Raising a lower bound for paired electrons, a few operators at a time: 6 electrons in 6 orbitals of the cation [OH+]=CS

The cation CH₃OS⁺ (SMILES [OH+]=CS). Bond lengths in Å: O–C 1.28; C–S 1.66; O–H4 0.98. We keep 6 electrons in 6 localized RHF/6-31G* orbitals, and freeze the other 26. Filled in the mean field: 1 = σ(O–C), 2 = σ(O–H4), 3 = π(O–C). Empty: 4 = π*(O–C–S), 5 = σ*(O–H4), 6 = σ*(O–C).

We keep only the states in which every orbital is empty or holds a pair (seniority zero), so that each orbital is a pseudospin. Let b_p remove the pair from orbital p, and n_p = b_p†b_p. Operators on different orbitals commute, b_p b_p = 0 and b_p b_p† = 1 − n_p. Then H = Σ ε_p n_p + Σ_(p<q) [V_pq n_p n_q + K_pq (b_p†b_q + b_q†b_p)], where ε is the energy of a pair, V the repulsion of two pairs and K the exchange integral. It is defined by these rounded values, in millihartree, and any others are zero.
ε1 = −8455, ε2 = −7997, ε3 = −7248, ε4 = −4527, ε5 = −5078, ε6 = −5399
V12 = 2215, V13 = 2485, V14 = 1927, V15 = 1833, V16 = 2643, V23 = 2373, V24 = 1371, V25 = 2473, V26 = 2014, V34 = 1496, V35 = 1979, V36 = 2277, V45 = 1184, V46 = 1948, V56 = 1684
K12 = 30, K13 = 72, K14 = 19, K15 = 20, K16 = 178, K23 = 53, K24 = 11, K25 = 173, K26 = 24, K34 = 86, K35 = 19, K36 = 30, K45 = 5, K46 = 36, K56 = 16

E₀ is the lowest energy of this H for 3 pairs. Leaving out states can only raise the energy, so a lower bound for this H is not one for the whole active space. ⟨H⟩ is linear in the moments, the expectation values of normal-ordered products. As H is real, we can take the state to be real, so that a product and its adjoint have the same moment. Minimizing ⟨H⟩ over all values of the moments that meet a chosen set of necessary conditions is a semidefinite program, and gives a lower bound (the moment or sum-of-squares hierarchy, or bootstrap).

The conditions that we impose are:
- Products of occupations have the moments of some probability distribution over determinants with 3 pairs. Any other moment has the box bounds ±0.5.
- The square O†O has ⟨O†O⟩ ≥ 0 for every real combination O of the operators in a chosen basis, so that their moment matrix ⟨A†B⟩ is positive semidefinite. The basis can hold products of b, b† and n on up to two orbitals. The matrix has a block for each change in the number of pairs: b (with nb), b† (with nb†), b†b (with 1, n and nn), bb and b†b†. A moment enters the program when it first appears in H or in a condition, so a larger basis can bring new unknowns. So we test a candidate on the known part of its matrix, leaving out the operators whose products with it are new moments.

This H is small enough to diagonalize, so we do that first. To make a trial state, we take the main kets of the exact lowest state, and optimize and round their amplitudes. This trial state, which we don't normalize, gives an upper bound. Its kets list the orbitals that hold a pair.
ψ = 200|1 2 3⟩ − 16|1 3 5⟩ − 14|1 2 4⟩ − 13|2 3 6⟩ − 3|1 2 6⟩ − 2|1 2 5⟩ − |1 3 6⟩ + |3 5 6⟩
Its energy is U ≈ −16659.452, and its correlation energy, counted from its first ket, is 32. The orbitals hold 1.99, 1.99, 1.99, 0.01, 0.01 and 0.01 electrons. By the gap we mean U minus the lower bound, and by a gain or loss a rise or fall of the lower bound. We also use E₀ to judge our progress and decide when to stop.

We start with these operators in the basis:
Block b: b1, b2, b3, b4, b5, b6
The bound is then −16814.5.

At each step we look for single operators or small groups that would rule out the current minimizer, and shortlist them, mainly by cheap estimates that use ψ. We try each candidate by solving again, and keep the one that raises the bound most per operator. Those that we show or work through are picked afterwards: the winner, and a sample that favours large gains and violations. Choices are made before rounding, and ties or very near ties are broken arbitrarily. Gains, losses and computed bounds follow from the rounded gaps, so a very small gain or loss shows as zero. Moments, matrix entries, weights and other diagnostics are each rounded from unrounded values, so they can disagree in the last digits, or show as zero when small. Numbers are computed in floating point unless they are called proved. Proved bounds are rounded outwards, and the windows between them come from the printed numbers, as do percentages. By the minimizer we mean the optimal moments, taken near their analytic centre if they aren't unique.

The dual solution is a certificate: it writes ⟨H⟩ as the bound plus nonnegative terms, such as weighted squares. A term's slack is its value in ψ, so the slacks add up to the gap and show where the bound, or ψ, falls short. In a tight certificate, an operator's square can therefore have a large weight only if the operator nearly annihilates ψ. A certificate's split into squares isn't unique, so squares that we quote in different places can come from different splits.

Step 1. The gap is 155.0. We try 21 candidates, and show 9.
Terms with most slack, taking at most one from each block: the square of b6 + 0.99 b1 + 0.97 b2 + 0.94 b3 + … with weight 32 has 80; 83(0.5 + ⟨b1†b3⟩) has 42; 48(0.5 + ⟨b2†b3⟩) has 24.
(a) The minimizer has ⟨b1†b3⟩ = −0.5 (0.00 in ψ; coefficient 144 in ⟨H⟩, counting every term with this moment), ⟨n1⟩ = 1, ⟨n3⟩ = 0.98 and ⟨n1n3⟩ = 0.98. For O = b3 − 0.9 n1b3 + 0.4 b1,
⟨O†O⟩ = ⟨n3⟩ + 0.81⟨n1n3⟩ + 0.16⟨n1⟩ − 1.8⟨n1n3⟩ + 0.8⟨b1†b3⟩ = 0.98 + 0.79 + 0.16 − 1.76 − 0.40 = −0.23, against 0.17 in ψ.
Adding n1b3 would bring in 4 new moments. It gains 63.7.
(b) The minimizer has ⟨b1†b2⟩ = −0.49 (0.00 in ψ; coefficient 60 in ⟨H⟩), ⟨n2⟩ = 1 and ⟨n1n2⟩ = 1. For O = b2 − 0.9 n1b2 + 0.4 b1,
⟨O†O⟩ = ⟨n2⟩ + 0.81⟨n1n2⟩ + 0.16⟨n1⟩ − 1.8⟨n1n2⟩ + 0.8⟨b1†b2⟩ = 1.00 + 0.81 + 0.16 − 1.80 − 0.39 = −0.22, against 0.17 in ψ.
Adding n1b2 would bring in 4 new moments. It gains 24.4.
(c) For O = n1b3† + n3b1†,
⟨O†O⟩ = [⟨n1⟩ − ⟨n1n3⟩] + [⟨n3⟩ − ⟨n1n3⟩] + 2⟨b1†b3⟩ = 0.02 + 0.00 − 1.00 = −0.98, against 0.01 in ψ.
Adding n1b3† and n3b1† would constrain ⟨b1†b3⟩, whose box-bound term has slack 42. They gain 66.8.
Gains from other candidates: n1, b1†b3 and n1n3 → 66.8; n2b3 → 46.3; n3b2 → 36.1; b1†, b2† and b3† → 141.8; b1† and b3† → 66.8; b1† and n1b3† → 66.8.
We keep n1b3. To see why n1b3 and b3 go together, note that n1b3|1 2 3⟩ = b3|1 2 3⟩. So this ket of ψ is annihilated by n1b3 − b3. Its square averages to 0.004 in ψ, against 1.0 for n1b3 alone. The new certificate has n1b3 in the square of b3 − 0.98 n1b3 + 0.07 b1 + 0.05 b2, with weight 951.

Step 2. The gap is 91.3. We try 21 candidates, and show 7.
Terms with most slack: 88(0.5 + ⟨n1b2†b3⟩) has 44; 44(0.5 + ⟨b1†b2⟩) has 22; the square of b3 − 0.95 n1b3 + 0.57 b6 + 0.32 b5 + … with weight 781 has 15.
(a) The minimizer has ⟨b2†b3⟩ = −0.5 (0.00 in ψ; coefficient 106 in ⟨H⟩), ⟨n2⟩ = 1, ⟨n3⟩ = 0.98 and ⟨n2n3⟩ = 0.98. For O = b3 − 0.9 n2b3 + 0.4 b2,
⟨O†O⟩ = ⟨n3⟩ + 0.81⟨n2n3⟩ + 0.16⟨n2⟩ − 1.8⟨n2n3⟩ + 0.8⟨b2†b3⟩ = 0.98 + 0.79 + 0.16 − 1.76 − 0.40 = −0.23, against 0.18 in ψ.
Adding n2b3 would bring in 4 new moments. It gains 44.3.
(b) The minimizer has ⟨n1b2†b3⟩ = −0.5 (0.00 in ψ; coefficient 0 in ⟨H⟩), ⟨n1⟩ = 1.00 and ⟨n1n2⟩ = 1.00. For O = n1b2† + n2b3†,
⟨O†O⟩ = [⟨n1⟩ − ⟨n1n2⟩] + [⟨n2⟩ − ⟨n2n3⟩] + 2⟨n1b2†b3⟩ = 0.00 + 0.02 − 1.00 = −0.98, against 0.01 in ψ.
Adding n1b2† and n2b3† would constrain ⟨n1b2†b3⟩, whose box-bound term has slack 44. They gain 49.1.
Gains from other candidates: b2†b1 and b3†b1 → 49.1; n1b2 → 20.5; n2b1 → 22.9; n1b2† and n2b1† → 23.8; n1b2† and n1b3† → 49.1.
We keep n2b3. Note that n2b3|1 2 3⟩ = b3|1 2 3⟩. So this ket of ψ is annihilated by n2b3 − b3. Its square averages to 0.006 in ψ, against 1.0 for n2b3 alone. The new certificate has n2b3 in the square of n2b3 − 0.64 b3 − 0.36 n1b3 − 0.09 b2, with weight 540.

In tables, O combines the new operators, and perhaps some already in the basis, so that its square has a negative average at the minimizer.

Step 3. The gap is 47.0. We try 21 candidates, and show 9.
Terms with most slack: 48(0.5 + ⟨b1†b2⟩) has 24; the square of b3 − 0.72 n1b3 + 0.62 b6 + 0.34 b5 + … with weight 837 has 13.
The off-diagonal moments that lower the minimizer's energy most, relative to ψ, are ⟨b1†b2⟩ = −0.5 (0.00 in ψ; coefficient 60 in ⟨H⟩), ⟨b1†b6⟩ = −0.099 (−0.064 in ψ; coefficient 356 in ⟨H⟩) and ⟨b1†b3⟩ = −0.07 (0.00 in ψ; coefficient 144 in ⟨H⟩).
The minimizer has ⟨b1†b2⟩ = −0.5 (0.00 in ψ; coefficient 60 in ⟨H⟩), ⟨n1⟩ = 1.00, ⟨n2⟩ = 0.99 and ⟨n1n2⟩ = 0.99. For O = n1b2† + n2b1†,
⟨O†O⟩ = [⟨n1⟩ − ⟨n1n2⟩] + [⟨n2⟩ − ⟨n1n2⟩] + 2⟨b1†b2⟩ = 0.01 + 0.00 − 1.00 = −0.99, against 0.01 in ψ.
Adding n1b2† and n2b1† would constrain ⟨b1†b2⟩, whose box-bound term has slack 24.0. They gain 24.4.
Other candidates:
add | O | ⟨O†O⟩ | in ψ | gain
1, b1†b2, n2 | b1†b2 − 0.6 n2 + 0.8 | −0.75 | 0.048 | 24.4
n1, b1†b2 | b1†b2 + 0.4 n1 | −0.24 | 0.16 | 20.7
n1b2 | b2 − 0.9 n1b2 + 0.4 b1 | −0.23 | 0.17 | 23.5
n2b1 | b1 − 0.9 n2b1 + 0.5 b2 | −0.23 | 0.26 | 23.4
n3b2 | b2 + n1b3 − n2b3 − n3b2 | −0.18 | 0.017 | 4.6
b1†, b2† | b1† + b2† | −1.0 | 0.01 | 24.4
b1†, n1b2†, n2b1† | n1b2† + 0.7 b1† + 0.7 n2b1† | −1.4 | 0.02 | 24.4
b2†, n2b1† | b2† + n2b1† | −1.0 | 0.01 | 24.4
We keep n1b2. Note that n1b2|1 2 3⟩ = b2|1 2 3⟩. So this ket of ψ is annihilated by n1b2 − b2. Its square averages to 0.004 in ψ, against 1.0 for n1b2 alone. The new certificate has n1b2 in the square of n2b3 − 0.97 n1b3 − 0.9 n1b2 + 0.81 b2 + …, with weight 291.

If a square averages to −v at the minimizer, forcing it up to zero should raise the bound by about kv²/2, where k is its stiffness. A new operator often gains more than that, since it allows other squares too. One extra solve gives the stiffness of every square: 1/k = gᵀ(∇²Φ)⁻¹g, where g is the gradient of that average with respect to the independent moments, and Φ = −μ Σ log det is the interior-point solver's barrier, summed over the blocks and scalar inequalities, at the central path's point with μ = gap/200. These estimates can be a poor guide, so we leave them out at steps where box bounds account for much of the gap, and out of a step's table, or its set of worked examples, if that has an estimate far above the gap.

Step 4. The gap is 23.46. We try 23 candidates, and show 7.
Off the diagonal, the energy is lowered most by ⟨b1†b6⟩ = −0.10 (−0.06 in ψ; coefficient 356 in ⟨H⟩), ⟨b1†b3⟩ = −0.07 (0.00 in ψ; coefficient 144 in ⟨H⟩), ⟨b2†b3⟩ = −0.09 (0.00 in ψ; coefficient 106 in ⟨H⟩) and ⟨b2†b5⟩ = −0.104 (−0.079 in ψ; coefficient 346 in ⟨H⟩).
The minimizer has ⟨n1b2†b3⟩ = −0.09 (0.00 in ψ; coefficient 0 in ⟨H⟩), ⟨b1†b3⟩ = −0.07 (0.00 in ψ; coefficient 144 in ⟨H⟩), ⟨b1†b2⟩ = −0.04 (0.00 in ψ; coefficient 60 in ⟨H⟩), ⟨n1⟩ = 0.99, ⟨n3⟩ = 0.99 and ⟨n1n2⟩ = 0.99. For O = b3† + 0.9 n1b2† + 0.8 b1†,
⟨O†O⟩ = [1 − ⟨n3⟩] + 0.81[⟨n1⟩ − ⟨n1n2⟩] + 0.64[1 − ⟨n1⟩] + 1.8⟨n1b2†b3⟩ + 1.6⟨b1†b3⟩ + 1.44⟨b1†b2⟩ = 0.01 + 0.00 + 0.01 − 0.16 − 0.11 − 0.06 = −0.31, against 0.016 in ψ.
Adding b1†, b3† and n1b2† would give the enlarged matrix the lowest eigenvalue −0.13, whose eigenvector's square has stiffness 1400, which suggests a gain of 12. They gain 10.30.
Other candidates:
add | lowest eigenvector of the enlarged matrix | eigenvalue −v | eigenvector's square in ψ | k | kv²/2 | gain
b2†b1, b3†b1 | 0.7 b2†b1 + 0.7 b3†b1 | −0.079 | 0.0066 | 1700 | 5.3 | 4.10
n2b1 | 0.5 b2 + 0.5 b1 − 0.5 n1b2 − 0.5 n2b1 + … | −0.019 | 0.0033 | 6500 | 1.2 | 0.92
n3b1 | 0.6 n1b3 − 0.5 b1 + 0.5 n3b1 − 0.4 b3 + … | −0.034 | 0.0047 | 6600 | 3.8 | 4.74
n3b2 | 0.6 n2b3 + 0.6 n3b2 − 0.3 b3 − 0.3 b2 + … | −0.054 | 0.0074 | 3200 | 4.7 | 4.23
b1†, b2†, b3† | 0.6 b3† + 0.6 b2† + 0.5 b1† | −0.13 | 0.007 | 1400 | 12 | 10.31
b1†, b2†, n1b3† | 0.6 n1b3† + 0.6 b2† + 0.5 b1† | −0.13 | 0.007 | 1400 | 12 | 10.30
We keep n3b1.

Step 5. The gap is 18.72. We try 23 candidates, and show 10.
Terms with most slack: the square of b3 − 0.95 n2b3 + 0.6 b5 + 0.41 b6 + … with weight 505 has 9.3.
The minimizer has ⟨n1n6⟩ = 0.0120 (0.000 in ψ), ⟨b1†b6⟩ = −0.108 (−0.06 in ψ; coefficient 356 in ⟨H⟩), ⟨n1⟩ = 1.00 and ⟨n6⟩ = 0.012. For O = b6 − 0.6 n1b6 + 0.1 b1,
⟨O†O⟩ = ⟨n6⟩ + 0.36⟨n1n6⟩ + 0.01⟨n1⟩ − 1.2⟨n1n6⟩ + 0.2⟨b1†b6⟩ = 0.0120 + 0.0043 + 0.0100 − 0.0144 − 0.0216 = −0.0097, against 0.0013 in ψ.
Adding n1b6 would bring in the new moments ⟨n1b4†b6⟩, ⟨n1b5†b6⟩ and ⟨n1n2b3†b6⟩, and give eigenvalue −0.0071 and stiffness 160000, so we expect 4.0. It gains 3.73.
Other candidates:
add | eigenvector | −v | in ψ | k | kv²/2 | gain
b2†b1, b3†b1 | 0.7 b2†b1 + 0.7 b3†b1 | −0.075 | 0.0066 | 1500 | 4.2 | 4.32
n1b4 | 0.8 n1b4 + 0.5 b4 + 0.05 n1b3 + 0.05 b3 + … | −0.0018 | 0.00030 | 99000 | 0.16 | 0.06
n3b2 | 0.6 n2b3 + 0.5 n3b2 − 0.3 b3 − 0.3 n1b3 + … | −0.052 | 0.0072 | 2900 | 3.9 | 4.33
n3b6 | 0.8 n3b6 + 0.5 b6 + 0.08 n3b1 + 0.07 b1 + … | −0.018 | 0.0033 | 25000 | 4.1 | 3.68
n5b3 | 0.6 n2b3 + 0.5 n5b3 + 0.4 b5 − 0.4 b3 + … | −0.0027 | 0.0016 | 460000 | 1.7 | 2.34
n1b2†, n2b3† | 0.7 n1b2† + 0.7 n2b3† | −0.075 | 0.0066 | 1500 | 4.2 | 4.32
n1b3†, n3b2† | 0.7 n3b2† + 0.7 n1b3† | −0.075 | 0.0066 | 1500 | 4.2 | 4.32
n2b3†, n3b2† | 0.7 n3b2† + 0.7 n2b3† | −0.075 | 0.0066 | 1500 | 4.2 | 4.32
b1b3, b3b6 | b3b6 + 0.1 b1b3 | −0.011 | 0.0017 | 66000 | 4.0 | 3.68
We keep n3b2. The new certificate has n3b2 in the square of b3 − n2b3 + 0.2 n1b2 − 0.09 n3b2 + …, with weight 556.

Step 6. The gap is 14.39. We try 22 candidates, and show 6.
The minimizer has ⟨n2n5⟩ = 0.0115 (0.000 in ψ), ⟨n1b2†b5⟩ = −0.107 (−0.079 in ψ; coefficient 0 in ⟨H⟩), ⟨n5⟩ = 0.012 and ⟨n1n2⟩ = 1.00. For O = b5 − 0.6 n2b5 + 0.1 n1b2,
⟨O†O⟩ = ⟨n5⟩ + 0.36⟨n2n5⟩ + 0.01⟨n1n2⟩ − 1.2⟨n2n5⟩ + 0.2⟨n1b2†b5⟩ = 0.0120 + 0.0041 + 0.0100 − 0.0138 − 0.0214 = −0.0091, against 0.00049 in ψ.
Adding n2b5 would bring in 5 new moments, and give eigenvalue −0.0069 and stiffness 170000, so we expect 4.0. It gains 3.78.
Other candidates:
add | eigenvector | −v | in ψ | k | kv²/2 | gain
n2b1 | 0.6 n2b1 + 0.6 n1b2 − 0.4 b1 − 0.4 b2 + … | −0.022 | 0.0046 | 5700 | 1.4 | 1.22
n2b6 | 0.6 b6 − 0.5 n2b6 + 0.5 n1b2 − 0.4 b2 + … | −0.0018 | 0.0010 | 1100000 | 1.8 | 1.29
n3b5 | 0.8 n3b5 + 0.5 b5 + 0.08 n3b2 + 0.07 b2 + … | −0.018 | 0.0016 | 27000 | 4.4 | 3.71
n3b2†, n3b5† | n3b2† + 0.1 n3b5† | −0.011 | 0.0007 | 72000 | 4.4 | 3.66
b2b3, b3b5 | b3b5 + 0.1 b2b3 | −0.011 | 0.0007 | 71000 | 4.3 | 3.66
We keep n2b5.

Step 7. The gap is 10.61. We try 19 candidates, and show 9.
Terms with most slack: the square of b6 − 0.73 n1b2 + 0.71 b2 + 0.26 b5 + … with weight 696 has 6.1.
(a) The minimizer has ⟨n1b3†b4⟩ = −0.0747 (−0.069 in ψ; coefficient 0 in ⟨H⟩), ⟨n1n3⟩ = 0.98 and ⟨n1n4⟩ = 0.0047. For O = n1b4 + 0.08 n1b3,
⟨O†O⟩ = ⟨n1n4⟩ + 0.0064⟨n1n3⟩ + 0.16⟨n1b3†b4⟩ = 0.00470 + 0.00627 − 0.01195 = −0.00098, against 0.00014 in ψ.
Adding n1b4 would bring in 5 new moments, and give eigenvalue −0.0016 and stiffness 86000, so we expect 0.11. It gains 0.06.
(b) The minimizer has ⟨n1n6⟩ = 0.0125 (0.000 in ψ), ⟨b1†b6⟩ = −0.110 (−0.06 in ψ; coefficient 356 in ⟨H⟩), ⟨n1⟩ = 1.00 and ⟨n6⟩ = 0.013. For O = b6 − 0.6 n1b6 + 0.1 b1,
⟨O†O⟩ = ⟨n6⟩ + 0.36⟨n1n6⟩ + 0.01⟨n1⟩ − 1.2⟨n1n6⟩ + 0.2⟨b1†b6⟩ = 0.0130 + 0.0045 + 0.0100 − 0.0150 − 0.0220 = −0.0095, against 0.0013 in ψ.
Adding n1b6 would bring in 5 new moments, and give eigenvalue −0.0074 and stiffness 150000, so we expect 4.1. It gains 4.20.
(c) The minimizer has ⟨n3b1†b6⟩ = −0.108 (−0.06 in ψ; coefficient 0 in ⟨H⟩), ⟨n3⟩ = 0.98 and ⟨n3n6⟩ = 0. For O = n6b1† + 0.1 n3b6†,
⟨O†O⟩ = [⟨n6⟩ − ⟨n1n6⟩] + 0.01[⟨n3⟩ − ⟨n3n6⟩] + 0.2⟨n3b1†b6⟩ = 0.0005 + 0.0098 − 0.0216 = −0.0113, against 0.0012 in ψ.
Adding n6b1† and n3b6† would give eigenvalue −0.012 and stiffness 62000, so we expect 4.5. They gain 4.16.
Gains from other candidates: b1†b6 and n1n3 → 4.16; b6†b1 and n3n6 → 4.13; n2b1 → 1.03; n3b6 → 4.26; n3b1†, n6b1† and n3b6† → 4.16; b1b3 and b3b6 → 4.16.
We keep n3b6. Note that n3b6|2 3 6⟩ = n3b1|1 2 3⟩. These kets have amplitudes −13 and 200 in ψ, so they cancel in n3b6 + 0.065 n3b1. Its square averages to 0.000025 in ψ, against 0.0042 for n3b6 alone. The new certificate has n3b6 in the square of n3b6 − 0.41 b6 + 0.09 n3b1 − 0.05 b1 + …, with weight 3793.

Step 8. The gap is 6.35. We try 22 candidates, and show 7.
Terms with most slack: the square of n1b2 − 0.96 b2 − 0.77 n3b6 − 0.48 b5 + … with weight 279 has 4.1.
(a) The minimizer has ⟨b1†b2⟩ = −0.08 (0.00 in ψ; coefficient 60 in ⟨H⟩), ⟨n3b1†b2⟩ = −0.08 (0.00 in ψ; coefficient 0 in ⟨H⟩), ⟨n1⟩ = 0.99, ⟨n2⟩ = 0.99, ⟨n3⟩ = 0.99, ⟨n1n2⟩ = 0.99, ⟨n1n3⟩ = 0.99, ⟨n2n3⟩ = 0.99 and ⟨n1n2n3⟩ = 0.98. For O = n1b2† + 0.7 n2b1† + 0.7 n3b1†,
⟨O†O⟩ = [⟨n1⟩ − ⟨n1n2⟩] + 0.49[⟨n2⟩ − ⟨n1n2⟩] + 0.49[⟨n3⟩ − ⟨n1n3⟩] + 1.4⟨b1†b2⟩ + 1.4⟨n3b1†b2⟩ + 0.98[⟨n2n3⟩ − ⟨n1n2n3⟩] = 0.00 + 0.00 + 0.00 − 0.11 − 0.11 + 0.01 = −0.21, against 0.015 in ψ.
Adding n1b2†, n2b1† and n3b1† would give eigenvalue −0.10 and stiffness 3000, so we expect 15, except that a gain can't exceed the gap. They gain 3.51.
(b) The minimizer has ⟨n1n2⟩ = 0.987. For O = b1 + b2 − n1b2 − n2b1,
⟨O†O⟩ = ⟨n1⟩ + ⟨n2⟩ + 2⟨n1n2⟩ + 2⟨b1†b2⟩ − 4⟨n1n2⟩ = 0.990 + 0.990 + 1.974 − 0.160 − 3.948 = −0.154, against 0.011 in ψ.
Adding n2b1 would bring in the new moments ⟨n2b1†b4⟩, ⟨n2b1†b6⟩ and ⟨n2n3b1†b6⟩, and give eigenvalue −0.048 and stiffness 11000, so we expect 13, except that a gain can't exceed the gap. It gains 3.51.
Gains from other candidates: b1†b3 and b2†b3 → 3.42; n2b6 → 2.08; b1† and n1b2† → 3.51; n1b2† and n2b1† → 3.51; n2b1† and n3b2† → 3.42.
We keep n2b1. Note that n2b1|1 2 3⟩ = b1|1 2 3⟩. So this ket of ψ is annihilated by n2b1 − b1. Its square averages to 0.006 in ψ, against 1.0 for n2b1 alone. The new certificate has n2b1 in the square of b2 + 0.75 b1 + 0.73 b3 − 0.49 n2b1 + …, with weight 91.

Step 9. The gap is 2.841. We try 22 candidates, and show 11.
(a) The minimizer has ⟨n1b3†b6⟩ = −0.0171 (−0.0148 in ψ; coefficient 0 in ⟨H⟩). For A = b1†b3† and B = b1†b6†,
⟨A†A⟩ = 1 − ⟨n1⟩ − ⟨n3⟩ + ⟨n1n3⟩ = 0
⟨A†B⟩ = ⟨b3†b6⟩ − ⟨n1b3†b6⟩ = 0.00060, ⟨B†B⟩ = 1 − ⟨n1⟩ − ⟨n6⟩ + ⟨n1n6⟩ = 0
So O = A − B has ⟨O†O⟩ = −0.0012, against 0 in ψ.
Adding b1†b3† and b1†b6† would give eigenvalue −0.00060 and stiffness 580000, so we expect 0.10. They gain 0.113.
(b) The minimizer has ⟨b2†b3⟩ = −0.0071 (0.001 in ψ; coefficient 106 in ⟨H⟩), ⟨n2⟩ = 0.9932, ⟨n2n3⟩ = 0.986, ⟨n2n5⟩ = 0.00, ⟨b2†b5⟩ = −0.082 and ⟨n2b3†b5⟩ = −0.012. For O = b2† + 0.6 n2b3† + 0.1 n2b5†,
⟨O†O⟩ = [1 − ⟨n2⟩] + 0.36[⟨n2⟩ − ⟨n2n3⟩] + 0.01[⟨n2⟩ − ⟨n2n5⟩] + 1.2⟨b2†b3⟩ + 0.2⟨b2†b5⟩ + 0.12⟨n2b3†b5⟩ = 0.0068 + 0.0026 + 0.0099 − 0.0085 − 0.0164 − 0.0014 = −0.0070, against 0.0022 in ψ.
Adding b2†, n2b3† and n2b5† would give eigenvalue −0.0052 and stiffness 170000, so we expect 2.3. They gain 0.730.
(c) The minimizer has ⟨n3⟩ = 0.9926, ⟨n2n3⟩ = 0.9858, ⟨n3n5⟩ = 0.01, ⟨b3†b5⟩ = −0.011 and ⟨n3b2†b5⟩ = −0.082. For O = n3b2† + 0.6 b3† + 0.1 n3b5†,
⟨O†O⟩ = [⟨n3⟩ − ⟨n2n3⟩] + 0.36[1 − ⟨n3⟩] + 0.01[⟨n3⟩ − ⟨n3n5⟩] + 1.2⟨b2†b3⟩ + 0.2⟨n3b2†b5⟩ + 0.12⟨b3†b5⟩ = 0.0068 + 0.0027 + 0.0098 − 0.0085 − 0.0164 − 0.0013 = −0.0069, against 0.0021 in ψ.
Adding b3†, n3b2† and n3b5† would give eigenvalue −0.0051 and stiffness 180000, so we expect 2.3. They gain 0.709.
Gains from other candidates: b2†b1, b3†b1 and b5†b1 → 0.535; n1b5 → 0.108; n3b5 → 0.123; n4b1 → 0.019; n6b2 → 0.059; n6b3 → 0.113; b2†, n2b3† and n3b5† → 0.709; n2b3†, n3b2† and n3b5† → 0.709.
We keep b2†, n2b3† and n2b5†.

Step 10. The gap is 2.111. We try 32 candidates, and show 6.
Slack in each block or other part of the certificate, leaving out any that rounds to zero: b 2.05, b† 0.06.
Off the diagonal, the energy is lowered most by ⟨b1†b6⟩ = −0.069 (−0.064 in ψ; coefficient 356 in ⟨H⟩), ⟨b3†b4⟩ = −0.077 (−0.069 in ψ; coefficient 172 in ⟨H⟩), ⟨b1†b3⟩ = −0.006 (0.001 in ψ; coefficient 144 in ⟨H⟩) and ⟨b1†b4⟩ = −0.014 (0.000 in ψ; coefficient 38 in ⟨H⟩).
add | eigenvector | −v | in ψ | k | kv²/2 | gain
n6b3 | 0.7 b6 + 0.4 n1b3 − 0.4 b3 + 0.4 n6b3 + … | −0.00027 | 0.000030 | 2500000 | 0.091 | 0.092
b1† | 0.7 b2† + 0.6 b1† + 0.3 n2b3† + 0.07 n2b5† | −0.0060 | 0.0030 | 86000 | 1.5 | 0.369
b1†, b6† | 0.7 b1† + 0.6 b2† + 0.4 n2b3† + 0.06 b6† + … | −0.0093 | 0.00074 | 58000 | 2.5 | 0.969
n2b1†, n3b6† | 0.7 n2b1† + 0.6 b2† + 0.4 n2b3† + 0.06 n3b6† + … | −0.0093 | 0.00074 | 60000 | 2.6 | 0.875
n3b1† | 0.7 b2† + 0.6 n3b1† + 0.3 n2b3† + 0.07 n2b5† | −0.0061 | 0.0030 | 23000 | 0.43 | 0.210
n3b1†, n3b6† | 0.7 n3b1† + 0.6 b2† + 0.4 n2b3† + 0.06 n3b6† + … | −0.0094 | 0.00071 | 21000 | 0.93 | 0.788
We keep b1† and b6†.

Step 11. The gap is 1.142. We try 31 candidates, and show 9.
(a) The minimizer has ⟨b1†b3⟩ = −0.0024 (0.0010 in ψ; coefficient 144 in ⟨H⟩). For A = b1†b2† and B = b2†b3†,
⟨A†A⟩ = 1 − ⟨n1⟩ − ⟨n2⟩ + ⟨n1n2⟩ = 0
⟨A†B⟩ = ⟨b1†b3⟩ − ⟨n2b1†b3⟩ = −0.0031, ⟨B†B⟩ = 1 − ⟨n2⟩ − ⟨n3⟩ + ⟨n2n3⟩ = 0
So O = A + B has ⟨O†O⟩ = −0.0062, against 0.00002 in ψ.
Adding b1†b2† and b2†b3† gains 0.411.
(b) The minimizer has ⟨b1†b3⟩ = −0.0024 (0.0010 in ψ; coefficient 144 in ⟨H⟩), ⟨n1⟩ = 0.9955, ⟨n6⟩ = 0.00, ⟨n1n3⟩ = 0.9894, ⟨b1†b6⟩ = −0.067 and ⟨n1b3†b6⟩ = −0.014. For O = b1† + 0.5 n1b3† + 0.07 b6†,
⟨O†O⟩ = [1 − ⟨n1⟩] + 0.25[⟨n1⟩ − ⟨n1n3⟩] + 0.0049[1 − ⟨n6⟩] + ⟨b1†b3⟩ + 0.14⟨b1†b6⟩ + 0.07⟨n1b3†b6⟩ = 0.00450 + 0.00153 + 0.00490 − 0.00240 − 0.00938 − 0.00098 = −0.00183, against 0.0013 in ψ.
Adding n1b3† gains 0.415.
(c) The minimizer has ⟨n3⟩ = 0.9940 and ⟨b3†b6⟩ = −0.014. For O = b1† + 0.5 b3† + 0.07 b6†,
⟨O†O⟩ = [1 − ⟨n1⟩] + 0.25[1 − ⟨n3⟩] + 0.0049[1 − ⟨n6⟩] + ⟨b1†b3⟩ + 0.14⟨b1†b6⟩ + 0.07⟨b3†b6⟩ = 0.00450 + 0.00150 + 0.00490 − 0.00240 − 0.00938 − 0.00098 = −0.00186, against 0.0013 in ψ.
Adding b3† gains 0.416.
Gains from other candidates: b1†b4 and n1n2 → 0.020; n3b4 → 0.037; b3† and b4† → 0.703; b4† and n1b3† → 0.698; n2b4† → 0.059; n3b4† → 0.152.
We keep b3†.

Step 12. The gap is 0.726. We try 31 candidates, and show 9.
Slack by part: b 0.59, b† 0.14.
Terms with most slack: the square of b4 + 0.32 n2b5 + 0.26 b6 + 0.08 b3 + … with weight 1019 has 0.47; the square of b1† + 0.64 b2† + 0.22 b3† − 0.12 n2b3† + … with weight 720 has 0.10.
add | eigenvector | −v | in ψ | k | kv²/2 | gain
n1, b1†b4 | b1†b4 + 0.014 n1 | −0.00015 | 0.00020 | 1800000 | 0.020 | 0.015
n1b4 | 0.8 b4 − 0.5 n1b4 + 0.06 b3 − 0.04 n1b3 + … | −0.00011 | 0.00018 | 4500000 | 0.027 | 0.019
n3b4 | 0.9 n3b4 + 0.5 b4 + 0.04 b3 + … | −0.00028 | 0.00055 | 570000 | 0.022 | 0.027
b4† | 0.6 b1† + 0.5 b3† + 0.4 n2b3† + 0.08 b4† + … | −0.0022 | 0.00036 | 99000 | 0.24 | 0.287
n3b1† | 0.7 b2† + 0.7 n3b1† + 0.06 n2b5† + 0.05 b6† + … | −0.0032 | 0.00007 | 750 | 0.004 | 0.004
n3b2† | 0.7 b1† + 0.7 n3b2† + 0.06 n2b5† + 0.05 b6† + … | −0.0032 | 0.00007 | 760 | 0.004 | 0.003
n2b4† | 0.8 b2† + 0.4 n2b3† + 0.4 b3† + 0.07 n2b4† + … | −0.00077 | 0.00049 | 110000 | 0.033 | 0.057
n3b4† | 0.8 b1† + 0.5 b3† + 0.4 n2b3† + 0.08 n3b4† + … | −0.0017 | 0.00032 | 94000 | 0.14 | 0.177
b2b3, b3b4, b3b6 | b3b4 − 0.2 b3b6 + 0.007 b2b3 | −0.00016 | 0.00024 | 1700000 | 0.022 | 0.027
We keep b4†.

With 15 operators added, the bound is −16659.891 and the gap is 0.439. We stop here, because little is left to gain in this way.

Gains from completing one block: b†b → 0.053; b → 0.052; b† → 0.053; bb → 0.002; b†b† → 0.023.
Putting every allowed operator into the basis would leave a gap of 0.386.

To see which of the first 11 choices still matter, we take each out of the final basis in turn:
operators | gain when added | loss if removed now
n1b3 | 63.7 | 0.000
n2b3 | 44.3 | 0.133
n1b2 | 23.5 | 0.000
n3b1 | 4.74 | 0.291
n3b2 | 4.33 | 0.004
n2b5 | 3.78 | 0.312
n3b6 | 4.26 | 0.294
n2b1 | 3.51 | 0.156
b2†, n2b3†, n2b5† | 0.730 | 1.337
b1†, b6† | 0.969 | 1.563
b3† | 0.416 | 0.448

The sum-of-squares certificate for the conditions that we chose, rounded to rational numbers and verified in exact arithmetic, proves E₀ ≥ −16659.892. These are some of its main squares:
weight | operator | slack
1621 | b6 − 0.24 n3b6 + 0.07 b1 + … | 0.058
1190 | b2† + 0.15 b3† − 0.11 n2b3† + 0.08 n2b5† + … | 0.057
1129 | b4 + 0.07 b3 + … | 0.114
973 | b1† + 0.07 b6† + 0.07 b3† + … | 0.094
758 | n3b6 + 0.07 n3b1 + … | 0.005
603 | b5 + 0.08 b2 + … | 0.050

With the trial state, we have proved −16659.892 ≤ E₀ ≤ −16659.452, a window of 0.440, or 1.4% of ψ's correlation energy. Our earlier diagonalization gave E₀ ≈ −16659.839, so the lower bound is off by 0.053 and the upper by 0.387.